Two-mode Dicke model of 2 + 5 qubits

Qubits with Pauli matrices X, Y, Z form groups of N = 2 and 5, and Σₛ sums over group s. They couple to two untruncated modes through q = a + a†, q′ = b + b† and yₛ = ΣₛXᵢ/√Nₛ. In units of a's quantum,
H = a†a + 4b†b + 0.125Σ₁Zᵢ + 0.75Σ₂Zᵢ + 0.2qy₁ + 0.3qy₂ + 0.5q′y₂.
Enclose the ground energy E over all spin sectors, and ⟨q²⟩.

Bounds and percentage ranges are rounded outwards (lower ends down, upper ends up), and product states' energies are rounded up. Gaps and percentage errors come from the printed numbers.

With |A|² = A†A, a†a = |a − a†|²/4 + q²/4 − 1/2, so the commuting coordinates x = (q, q′, y₁, y₂) have the potential xᵀKx/4, with K = [1, 0, 0.4, 0.6; 0, 4, 0, 1; 0.4, 0, 0, 0; 0.6, 1, 0, 0]. The qubits' splittings are Δ = 0.25, 1.5. If each group were an oscillator (Holstein–Primakoff), the squared frequencies would be the eigenvalues of diag(1, 4, 0.25, 1.5)(K + diag(0, 0, 0.25, 1.5)), so z⁴ − 19.3125z³ + 48.873125z² − 23.611875z + 0.135 = 0 and z ≈ 0.00579, 0.631, 2.25, 16.4. The unrounded roots estimate E as (Σ√z − 6.75)/2 − 4 ≈ −4.1632. A product state with ⟨X⟩ = 0, 0, and each mode in its best Gaussian state, gives E ≤ −4.0000. Ritz's method on 8928 permutation-symmetric states about it gives E ≤ −4.1384, a gain of C ≈ 0.138.

From below, subtract |A|²/4 for one operator A on each mode and each qubit, as if the ground state were a Gaussian in x.
For a: A = (a − a†) + 0.933q − 0.014q′ + 0.374y₁ + 0.265y₂. Its commutator leaves (0.933 − 1)/2 = −0.0335.
For b: A = 2(b − b†) − 0.029q + 1.987q′ + 0.011y₁ + 0.374y₂. Its commutator leaves (3.974 − 4)/2 = −0.013.
For a qubit of group 1: A = −icY + 0.589(X − y₁/√2) + (0.168q + 0.002q′ + 0.447y₁ − 0.029y₂)/√2. Its own X has the weight 0.589 + (0.447 − 0.589)/2 = 0.518, so c = 0.25/0.518 ≈ 0.48263 makes the commutator supply 0.125Z. In the sum over the group, Σ(X − y/√N)² = N − y² and its cross terms cancel, so the group costs 2(c² + 0.589²)/4 ≤ 0.29.
For a qubit of group 2: A = −icY + 1.254(X − y₂/√5) + (0.316q + 0.223q′ − 0.077y₁ + 1.166y₂)/√5. Its own X has the weight 1.254 + (1.166 − 1.254)/5 = 1.2364, so c = 1.5/1.2364 ≈ 1.2132, and the cost is 5(c² + 1.254²)/4 ≤ 3.8055.
Let W's rows be the linear forms in x that end each A. What is left of K is
K + diag(0, 0, 0.589², 1.254²) − WᵀW = [0.00059, −0.000119, 0.000613, 0.000017; −0.000119, 0.001902, −0.000344, 0.000612; 0.000613, −0.000344, 0.001186, −0.000479; 0.000017, 0.000612, −0.000479, 0.002018].
That is positive semidefinite, with the nonzero pivots 5.9e-4, 0.0019, 5.2e-4, 0.0015, so E ≥ −0.0335 − 0.013 − 0.29 − 3.8055 = −4.142.

With more digits, and with parts of W left out:
restriction | lower bound | gap/C | time
no x in the modes' A (adiabatic) | −6.501 | 17 | 10 ms
W diagonal | −5.276 | 8.2 | 9 ms
no q or q′ in the qubits' A | −4.225 | 0.63 | 10 ms
no y in the modes' A | −4.405 | 1.9 | 10 ms
no restriction | −4.1406 | 0.016 | 10 ms
The oscillator estimate is too low by 16% to 18% of C.

Re-optimized squares give H + 0.05q² ≥ −4.0759 and H − 0.01q² ≥ −4.1552. Subtracting E ≤ −4.1384 and dividing shows 1.25 ≤ ⟨q²⟩ ≤ 1.68 in the ground state, where a's vacuum has 1.

With one thing changed, and C taken afresh in each row:
change | product state's ⟨X⟩ | its energy | oscillator estimate | E | gap/C
mode–qubit couplings × 0.25 | 0, 0 | −4.0000000 | −4.0071799 | [−4.0071637, −4.0071612] | 3.5e-4
× 0.5 | 0, 0 | −4.000000 | −4.029918 | [−4.029596, −4.029554] | 0.0014
× 0.75 | 0, 0 | −4.00000 | −4.07327 | [−4.07082, −4.07049] | 0.0047
× 1.5 | 0.961, 0.616 | −4.345 | unstable | [−4.570, −4.509] | 0.37
× 2 | 0.992, 0.877 | −5.814 | unstable | [−5.990, −5.878] | 1.8
each N × 4 | 0, 0 | −16.0000 | −16.1632 | [−16.1528, −16.1510] | 0.012
each N × 20 | 0, 0 | −80.0000 | −80.1632 | [−80.1601, −80.1590] | 0.0069